Three charges in a plane, odd under reflection: a lower bound from the local energy, built term by term

Particles 1 and 2 move in the xy plane with masses 1 and 4 and charges −1 and −1, around a fixed particle 3 of charge 1.5. The distances of 1 and 2 from 3 are a and b, and from each other u. Throughout, ∇² stands for Σ∇ᵢ²/mᵢ and ∇f·∇g for Σ∇ᵢf·∇ᵢg/mᵢ, summed over the moving particles. E is the lowest level with orbital angular momentum 0 whose spatial wave function is odd under y → −y. In units with ħ = 1, in which the Coulomb energy of unit charges at unit distance is 1,
  H = −∇²/2 + V, with V = −3/(2a) − 3/(2b) + 1/u.
A large variational calculation gives E ≈ −2.05835 (computed), and the continuum for this symmetry starts at −2 (the symmetry rules out s orbitals). The task is to prove a lower bound without a basis set.

The configurations are |a − b| ≤ u ≤ a + b. The cosines of the triangle's angles at 1, 2 and 3 are c₁ = (a² + u² − b²)/(2au), c₂ = (b² + u² − a²)/(2bu) and c = (a² + b² − u²)/(2ab). The Cartesian coordinates x₁, y₁, x₂, y₂ are measured from 3. The lowest state is unique and has no nodes beyond those that its symmetry forces, so it is χ times a function of a, b and u, where χ = x₁y₂ − y₁x₂. As ∇²χ = 0, ∇²(χf) = χΔf, where Δf = ∇²f + 2∇χ·∇f/χ. Then
  |∇a|² = 1, |∇b|² = 1/4, |∇u|² = 5/4, ∇a·∇b = 0, ∇a·∇u = c₁, ∇b·∇u = c₂/4, Δa = 3/a, Δb = 3/(4b), Δu = 15/(4u).

The local energy of φ = χ exp(−S) is
  W = Hφ/φ = V + ΔS/2 − |∇S|²/2.
For any state ψ of this form, integration by parts gives ⟨ψ|H − W|ψ⟩ = ∫|∇ψ − ψ∇φ/φ|²/2 ≥ 0, so E ≥ inf W (Barta's inequality). Here S must be finite inside the region. It may have cusps, but no kink across a surface, which would add a delta function to W. W is concave in the coefficients of S, so optimizing them is a convex problem with one constraint for each configuration, and only a few constraints are active. Adding a multiple of f to S changes W at the rate Δf/2 − ∇S·∇f. It can raise the best bound by at most its coefficient times the sum of these rates, weighted by the active constraints' Lagrange multipliers. Limits are for ε → 0⁺. Where W diverges, the constraint is that its leading coefficient is not negative, and the rates are those of that coefficient. The rates use the printed coefficients. Multipliers and optimized values are only computed. The multipliers add up to 1, apart from those where W diverges, and negligible ones are left out. “Proved” means that W ≥ the bound, with its denominators cleared, was verified rigorously for all configurations by Bernstein subdivision. Proved bounds are rounded down, and the gaps and their percentages come from the bounds and E as printed.

Start with S = αa + βb + γu, for which
  W = 3(α − 1)/(2a) + 3(β − 4)/(8b) + (15γ + 8)/(8u) − α²/2 − β²/8 − 5γ²/8 − αγc₁ − βγc₂/4.
With γ = 0, β = 4 and α = 1, E ≥ −2.5 is proved, which leaves a gap of 0.44 to the computed E.
At the optimum, the active constraints are:
  (1) a = 1/ε + 1, b = 1, u = 1/ε (particle 1 far away, in line on the same side of 3): W → −α²/2 − αγ − β²/8 + βγ/4 − 5γ²/8 + 3β/8 − 3/2, multiplier 1
  (2) a = 1 + ε, b = ε, u = 1 (particle 2 at 3, in line on the same side of 3): εW → 3β/8 − 3/2, multiplier 1.7
  (3) a = ε, b = 1 + ε, u = 1 (particle 1 at 3, in line on the same side of 3): εW → 3α/2 − 3/2, multiplier 0.67
Constraint (1) lies on a = 1/ε + ℓ, b = ℓ, u = 1/ε for some ℓ, where
  W → 3(β − 4)/(8ℓ) − (α + γ)²/2 − (β − γ)²/8.

Each new term comes from a scan of simple ones, with constants sized from the variational wave function. Every candidate in turn is added, with all the coefficients roughly optimized, and one is picked by how much of the gap it closes, with a penalty for a long Δf. The other candidates shown are sampled afterwards, favouring those that gain, but leaving out any that beat it or nearly tie. Pairs of the candidates shown are tried too, though some may be skipped. A pair is kept only if it looks clearly better than those tried that include the term picked and have no tiny coefficient. The search also tries dropping a term that it added earlier, or changing any constant in it. These tries are reported only when they are adopted.

Round 1. About 170 candidates are tried for a term δf, including these:
  f = ab/(a + b), Δf = (3a⁴ + a³b + 4ab³ + 12b⁴)/(4ab(a + b)³).
  f = au/(3 + a + u)², Δf = 15a/(4u(3 + a + u)²) + 3u/(a(3 + a + u)²) + 2c₁/(3 + a + u)² − a(25 + 8c₁)/(2(3 + a + u)³) − 2u(5 + 2c₁)/(3 + a + u)³ + 3au(9 + 8c₁)/(2(3 + a + u)⁴).
  f = (a − b)²/(2 + u), Δf = 6(a − b)/(a(2 + u)) − 3(a − b)/(2b(2 + u)) + 5/(2(2 + u)) − 15(a − b)²/(4u(2 + u)²) + (a − b)(c₂ − 4c₁)/(2 + u)² + 5(a − b)²/(2(2 + u)³).
  f = a²/(b + u), Δf = 8/(b + u) − 3a²/(4b(b + u)²) − 15a²/(4u(b + u)²) − 4ac₁/(b + u)² + a²(3 + c₂)/(b + u)³.
With all the coefficients optimized again:
  f | rates at (1), (2), (3) | weighted sum | best δ | bound
  ab/(a + b) | −0.63, 0.38, 1.5 | 1.0 | 0.44 | −2.23
  au/(3 + a + u)² | 0, 0, 0.094 | 0.063 | no gain (meaning under about 1% of what is left to gain)
  (a − b)²/(2 + u) | −0.75, −0.25, −1 | −1.8 | no gain
  a²/(b + u) | −1.4, −0.38, 0 | −2.0 | −0.23 | −2.30
Keep ab/(a + b), so that S = αa + βb + γu + δab/(a + b).
With δ = 0.44, γ = 0, β = 3.56 and α = 0.69, E ≥ −2.239 is proved, which leaves a gap of 0.18.
At the optimum, the active constraints are:
  (1) a = 1/ε² + 1/ε, b = 1/ε, u = 1/ε² (both far away, in line on the same side of 3): W → −α²/2 − αγ − β²/8 + βγ/4 − βδ/4 − 5γ²/8 + γδ/4 − δ²/8, multiplier 0.64
  (2) a = 1/ε², b = 1/ε, u = 1/ε² + 1/ε (both far away, in line on opposite sides of 3): W → −α²/2 − αγ − β²/8 − βγ/4 − βδ/4 − 5γ²/8 − γδ/4 − δ²/8, multiplier 0.36
  (3) a = 1 + ε, b = ε, u = 1 (particle 2 at 3, in line on the same side of 3): εW → 3β/8 + 3δ/8 − 3/2, multiplier 2.3
  (4) a = 0.9ε, b = ε, u = 1.9ε (both at 3, in line on opposite sides of 3): the coefficient of 1/ε in W, multiplier 0.41

Round 2. About 170 candidates are tried for a term ηf, including these:
  f = ln(0.2 − a + b + u), Δf = −3/(a(0.2 − a + b + u)) + 3/(4b(0.2 − a + b + u)) + 15/(4u(0.2 − a + b + u)) − (5 − 4c₁ + c₂)/(2(0.2 − a + b + u)²).
  f = (a − b)²/(20 + a + b)², Δf = 6(a − b)/(a(20 + a + b)²) − 3(a − b)/(2b(20 + a + b)²) + 5/(2(20 + a + b)²) − 6(a − b)²/(a(20 + a + b)³) − 3(a − b)²/(2b(20 + a + b)³) − 6(a − b)/(20 + a + b)³ + 15(a − b)²/(2(20 + a + b)⁴).
  f = ln(0.2 + a + b − u), Δf = 3/(a(0.2 + a + b − u)) + 3/(4b(0.2 + a + b − u)) − 15/(4u(0.2 + a + b − u)) − (5 − 4c₁ − c₂)/(2(0.2 + a + b − u)²).
  f = ln(10 + a + b + u), Δf = 3/(a(10 + a + b + u)) + 3/(4b(10 + a + b + u)) + 15/(4u(10 + a + b + u)) − (5 + 4c₁ + c₂)/(2(10 + a + b + u)²).
  f = ln(2 + a), Δf = 3/(a(2 + a)) − 1/(2 + a)².
  f = u²/(a + b), Δf = 10/(a + b) − 3u²/(a(a + b)²) − 3u²/(4b(a + b)²) − u(4c₁ + c₂)/(a + b)² + 5u²/(2(a + b)³).
  f = ln(5 + a), Δf = 3/(a(5 + a)) − 1/(5 + a)².
With all the coefficients optimized again:
  f | rates at (1), (2), (3), (4) | weighted sum | best η | bound
  ln(0.2 − a + b + u) | 0, 0, 1.9, −1.5 | 3.8 | no gain
  (a − b)²/(20 + a + b)² | 0, 0, −0.0018, 0 | −0.0041 | no gain
  ln(0.2 + a + b − u) | 0, 0, 1.9, 5.3 | 6.5 | 0.068 | −2.188
  ln(10 + a + b + u) | 0, 0, 0.031, 0.30 | 0.19 | 1.3 | −2.155
  ln(2 + a) | 0, 0, 0, 0.83 | 0.34 | 0.80 | −2.127
  u²/(a + b) | 2.31, −1.69, −0.375, −0.0680 | −0.020 | no gain
  ln(5 + a) | 0, 0, 0, 0.33 | 0.14 | 1.9 | −2.119
Keep ln(5 + a), so that S = αa + βb + γu + δab/(a + b) + η ln(5 + a).
With η = 2, δ = 0.52, γ = −0.026, β = 3.53 and α = 0.3, E ≥ −2.121 is proved, which leaves a gap of 0.063.
At the optimum, the active constraints are:
  (1) a = 1.55, b = 0.22, u = 1.77 (in line on opposite sides of 3): multiplier 0.466
  (2) a = 2.5, b = 1/ε + 2.5, u = 1/ε (particle 2 far away, in line on the same side of 3): multiplier 0.41
  (3) a = 5.27, b = 0.28, u = 4.99 (in line on the same side of 3): multiplier 0.08
  (4) a = 1/ε² + 1/ε, b = 1/ε, u = 1/ε² (both far away, in line on the same side of 3): W → −α²/2 − αγ − β²/8 + βγ/4 − βδ/4 − 5γ²/8 + γδ/4 − δ²/8, multiplier 0.04
  (5) a = 0.08, b = 0.06, u = 0.14 (in line on opposite sides of 3): multiplier 0.004
Constraint (2) lies on a = ℓ, b = 1/ε + ℓ, u = 1/ε for some ℓ, where
  W → 3(α + δ − 1)/(2ℓ) − (β + γ)²/8 + 3η/(2ℓ(5 + ℓ)) − η/(2(5 + ℓ)²) − (α − γ + δ + η/(5 + ℓ))²/2.

Round 3. About 170 candidates are tried for a term ζf, including these:
  f = (b − u)/(5 + b + u), Δf = 3/(4b(5 + b + u)) − 15/(4u(5 + b + u)) − 3(b − u)/(4b(5 + b + u)²) − 15(b − u)/(4u(5 + b + u)²) + 2/(5 + b + u)² + (3 + c₂)(b − u)/(5 + b + u)³.
  f = ln(2 + a).
  f = 1/(20 + a + b), Δf = −3/(a(20 + a + b)²) − 3/(4b(20 + a + b)²) + 5/(2(20 + a + b)³).
  f = (b − u)/(20 + b + u), Δf = 3/(4b(20 + b + u)) − 15/(4u(20 + b + u)) − 3(b − u)/(4b(20 + b + u)²) − 15(b − u)/(4u(20 + b + u)²) + 2/(20 + b + u)² + (3 + c₂)(b − u)/(20 + b + u)³.
With all the coefficients optimized again:
  f | rates at (1), (2), (3), (4), (5) | weighted sum | best ζ | bound
  (b − u)/(5 + b + u) | 0.19, 0, 0.0044, 0, −1.1 | 0.084 | 0.51 | −2.102
  ln(2 + a) | 0.0675, −0.139, −0.0350, 0, 8.53 | 0.0058 | no gain
  1/(20 + a + b) | −0.0022, 0, −0.00015, 0, −0.057 | −0.0013 | −29 | −2.108
  (b − u)/(20 + b + u) | 0.059, 0, −0.012, 0, −0.31 | 0.025 | 0.64 | −2.108
Keep (b − u)/(5 + b + u), so that S = αa + βb + γu + δab/(a + b) + η ln(5 + a) + ζ(b − u)/(5 + b + u).
With ζ = 0.5, η = 2.6, δ = 0.5, γ = 0.009, β = 3.508 and α = 0.2, E ≥ −2.103 is proved, which leaves a gap of 0.045.
At the optimum, the active constraints are:
  (1) a = 4.21, b = 0.32, u = 3.89 (in line on the same side of 3): multiplier 0.5
  (2) a = 3.13, b = 0.38, u = 3.51 (in line on opposite sides of 3): multiplier 0.38
  (3) a = 2, b = 1/ε, u = 1/ε + 2 (particle 2 far away, in line on opposite sides of 3): multiplier 0.12
  (4) a = ε, b = 0.8ε, u = 1.8ε (both at 3, in line on opposite sides of 3): εW → 3α/2 + 15β/32 + 25γ/24 + 6727δ/23328 − 11ζ/96 + 3η/10 − 203/72, multiplier 0.061
  (5) a = 1/ε + ε, b = ε, u = 1/ε (particle 2 at 3, particle 1 far away, in line on the same side of 3): εW → 3β/8 + 3δ/8 − 3/2, multiplier 0.0094
Constraint (3) lies on a = ℓ, b = 1/ε, u = 1/ε + ℓ for some ℓ, where
  W → 3(α + δ − 1)/(2ℓ) − (β + γ)²/8 + 3η/(2ℓ(5 + ℓ)) − η/(2(5 + ℓ)²) − (α + γ + δ + η/(5 + ℓ))²/2.

Round 4. About 160 candidates are tried for a term κf, including these:
  f = u(a − b)/(2 + a + b).
  f = a²/(2 + b + u), Δf = 8/(2 + b + u) − 3a²/(4b(2 + b + u)²) − 15a²/(4u(2 + b + u)²) − 4ac₁/(2 + b + u)² + a²(3 + c₂)/(2 + b + u)³.
  f = u(a − b)/(5 + a + b).
  f = (a − b)²/(2 + u).
  f = ln(100 + a² + b²), Δf = 10/(100 + a² + b²) − 4a²/(100 + a² + b²)² − b²/(100 + a² + b²)².
  f = a²/(20 + b + u), Δf = 8/(20 + b + u) − 3a²/(4b(20 + b + u)²) − 15a²/(4u(20 + b + u)²) − 4ac₁/(20 + b + u)² + a²(3 + c₂)/(20 + b + u)³.
With all the coefficients optimized again:
  f | rates at (1), (2), (3), (4), (5) | weighted sum | best κ | bound
  u(a − b)/(2 + a + b) | 0.56, −0.47, 1.3, 0, −0.75 | 0.25 | 0.0058 | −2.101
  a²/(2 + b + u) | −0.67, 0.33, 0, 0, −0.38 | −0.21 | −0.052 | −2.096
  u(a − b)/(5 + a + b) | 0.39, −0.29, 1.3, 0, −0.75 | 0.23 | 0.0059 | −2.101
  (a − b)²/(2 + u) | −0.78, 0.37, 0.86, 0, −0.75 | −0.15 | −0.048 | −2.097
  ln(100 + a² + b²) | 0.0015, 0.0086, 0, 0, 0 | 0.0040 | 0.50 | −2.100
  a²/(20 + b + u) | −0.044, 0.044, 0, 0, −0.38 | −0.0089 | no gain
Some of their pairs, including the one that looked best, as κf + νg:
  f | g | best κ, ν | bound
  u(a − b)/(2 + a + b) | (a − b)²/(2 + u) | 0.032, −0.081 | −2.090
  a²/(2 + b + u) | ln(100 + a² + b²) | −0.056, 0.28 | −2.095
  u(a − b)/(2 + a + b) | u(a − b)/(5 + a + b) | 0.073, −0.069 | −2.100
  ln(100 + a² + b²) | a²/(20 + b + u) | 0.49, −0.043 | −2.100
Keep u(a − b)/(2 + a + b) and (a − b)²/(2 + u), so that S = αa + βb + γu + δab/(a + b) + η ln(5 + a) + ζ(b − u)/(5 + b + u) + κu(a − b)/(2 + a + b) + ν(a − b)²/(2 + u).
With ν = −0.08, κ = 0.03, ζ = 0.42, η = 2.6, δ = 0.26, γ = −0.05, β = 3.657 and α = 0.26, E ≥ −2.092 is proved, which leaves a gap of 0.034.

So far, S = 0.26a + 3.657b − 0.05u + 0.26ab/(a + b) + 2.6 ln(5 + a) + 0.42(b − u)/(5 + b + u) + 0.03u(a − b)/(2 + a + b) − 0.08(a − b)²/(2 + u)
gives E ≥ −2.092. The gap is 7.6% of the first one, and 58% of the binding energy. Optimized, all the terms give −2.090, and leaving out one that was added earlier would give:
  without ab/(a + b): −2.151
  without ln(5 + a): −2.226
  without (b − u)/(5 + b + u): −2.104
  without u(a − b)/(2 + a + b): −2.097

The search went further. Those steps are left out, as each gained little or was not proved, but they did lead to a better bound. The best one proved is E ≥ −2.088, which leaves a gap of 0.030, and comes from
  S = 0.294a + 3.721b − 0.07u + 0.16ab/(a + b) + 2.2 ln(5 + a) + 0.3(b − u)/(5 + b + u) + 0.04u(a − b)/(2 + a + b) − 0.1(a − b)²/(2 + u) − 0.5/(2 + a + b).